The vertical singlet–triplet gap of 2,6-lutidine, by partitioning

2,6-Lutidine, C₇H₉N, has the SMILES Cc1cccc(C)n1, whose order numbers its heavy atoms. Its heavy atoms are held planar, with these (x, y, z) in Å and their images under x → −x and y → −y: C1 (0, −2.43, −1.02), C2 (0, −1.16, −0.20), C3 (0, −1.20, 1.20), C4 (0, 0, 1.90), N8 (0, 0, −0.88), H on C1 (−0.88, −3.04, −0.81), H on C1 (0, −2.18, −2.09). The other hydrogens lie on the outer bisectors, with C–H = 1.09 Å. π means odd in x. Ĥ is the Coulomb Hamiltonian of 8 of its 10 valence π electrons (50 electrons in all are frozen) in 8 orbitals: π₂² π₃² π₄² π₅² of Hartree–Fock (RHF) in 6-31G, and the lowest 4 of the 5 virtual π combinations closest to the STO-3G space. Its rounded integrals define a finite-basis problem, not the continuum one. Energies are in mEh, with totals counted from E(RHF) = −324.643 Eh. The Fock levels are π₂ −567 (42% on H), π₃ −499 (20% on H), π₄ −374, π₅ −328 (27% each on C3 and C5), π₆ 209 (34% on C4), π₇ 218 (26% each on C2 and C6), π₈ 431 (19% on C4) and π₉ 688 (49% on H). Percentages are uncertified weights of orbitals on atoms (all H together) and, below, of vectors in excitations i → a of the RHF determinant (only the largest are listed). The active orbitals are then relaxed to minimize the mean energy of the two states below (CASSCF), and keep their names.

Bound G = E(triplet) − E(singlet) between the lowest states of each spin in these orbitals (labels in C₂v), from growing sets of perturbatively selected configurations. Bounds are rounded outwards. Widths are taken from the printed bounds; other table entries, intermediate steps and diagnostics use unrounded values.

As an exception, the bounds on G come from the printed bounds on the two energies. The Ritz bound U is rounded up.

Each set starts from the heaviest configuration in its spin's lowest state, as found by an untimed diagonalization. The kept configurations give a Ritz bound U, with residual r. Replacing Ĥ's block among the others by anything smaller gives a lower bound, as a small Schur complement. Two choices are a flat floor q, and a scaled diagonal U + κ(D − U), with D each configuration's mean energy. The best q and κ are found from that whole block, and proved by Cholesky factorizations. For small r, the scaled bound is usually about U − e₂/κ, where e₂ = Σr²/(D − U) is the second-order correction.

The singlet (900 ¹A₁ states) starts from RHF's occupations. Its largest second-order terms are 15.3 (π₄ π₅ → π₆ π₇), 11.9 (π₄² → π₆²) and 10.1 (π₅² → π₇²). With a residual norm of 220.95 and q = 241, the flat bound is 121.35 − √(119.65² + 220.95²) ≈ −130.0.
kept | ms | U | ‖r‖ | q | flat bound | e₂ | κ | scaled bound | state that limits κ
1 | 380 | 1.8 | 221 | 241 | −130.0 | 65.4 | 0.41 | −112.0 | 17% π₃ → π₆
5 | 370 | −32.8 | 180 | 247 | −126.8 | 30.2 | 0.52 | −87.4 | 7.7% π₄² π₅² → π₆² π₇²
21 | 350 | −57.6 | 95.8 | 253 | −89.4 | 6.69 | 0.64 | −68.6 | 28% π₅ → π₇
68 | 350 | −63.4 | 52.0 | 437 | −69.5 | 1.55 | 0.66 | −66.0 | 10% π₂ π₄ π₅ → π₆ π₇²
176 | 470 | −64.96 | 20.5 | 552 | −65.68 | 0.200 | 0.72 | −65.25 | 6.3% π₂ π₄² → π₆² π₇
405 | 650 | −65.153 | 6.80 | 1118 | −65.195 | 0.0184 | 0.76 | −65.180 | 5.6% π₂² π₄ π₅ → π₆² π₇ π₈
With 176 kept, the scaled bound is 0.077 under the uncertified −65.173, and the flat one 0.51. Plain U − e₂ is no bound: with 1 kept it gives −63.6, above that −65.173.

The triplet (1168 ³A₁ states) starts from π₅ → π₇. Left outside is a state that is 86% π₄ → π₆, too low for a useful κ. With a residual norm of 219.73 and q = 123, the flat bound is 149.30 − √(26.30² + 219.73²) ≈ −72.0.
kept | ms | U | ‖r‖ | q | flat bound | e₂ | κ | scaled bound | state that limits κ
1 | 470 | 175.6 | 220 | 123 | −72.0 | – | – | – | 86% π₄ → π₆
8 | 1200 | 144.4 | 190 | 244 | −21.8 | 45.2 | 0.26 | 9.4 | 33% π₃ → π₆
23 | 570 | 111.5 | 146 | 295 | 11.7 | 21.5 | 0.47 | 59.0 | 48% π₃ → π₆
81 | 840 | 90.9 | 70.1 | 575 | 79.1 | 3.58 | 0.65 | 84.3 | 13% π₂ π₄ → π₆ π₇
221 | 660 | 87.28 | 30.4 | 728 | 85.75 | 0.476 | 0.69 | 86.56 | 12% π₂ π₄² π₅ → π₆² π₇²
526 | 1300 | 86.825 | 10.6 | 890 | 86.679 | 0.0496 | 0.77 | 86.757 | 8.4% π₂ π₄ π₅² → π₆ π₇² π₉
With 221 kept, the scaled bound is 0.21 under the uncertified 86.773, and the flat one 1.0. Plain U − e₂ is no bound: with 8 kept it gives 99.2, above that 86.773. Ignoring the signs outside the kept 221, as Gershgorin's discs do, would cut κ from 0.69 to 0.12.

Factorizations show that no other symmetry of either spin in this space falls below its bound. Row by row, with the better lower bound, G lies in [−73.8, 287.6], [42.2, 231.8], [116.6, 180.1], [147.7, 156.9], [151.52, 152.53] and [151.910, 152.005]. The last is [4.1336, 4.1363] eV, with a width of 0.063% of the uncertified |G| = 151.9 mEh. In this space the singlet is lower, as row 2 is the first to show.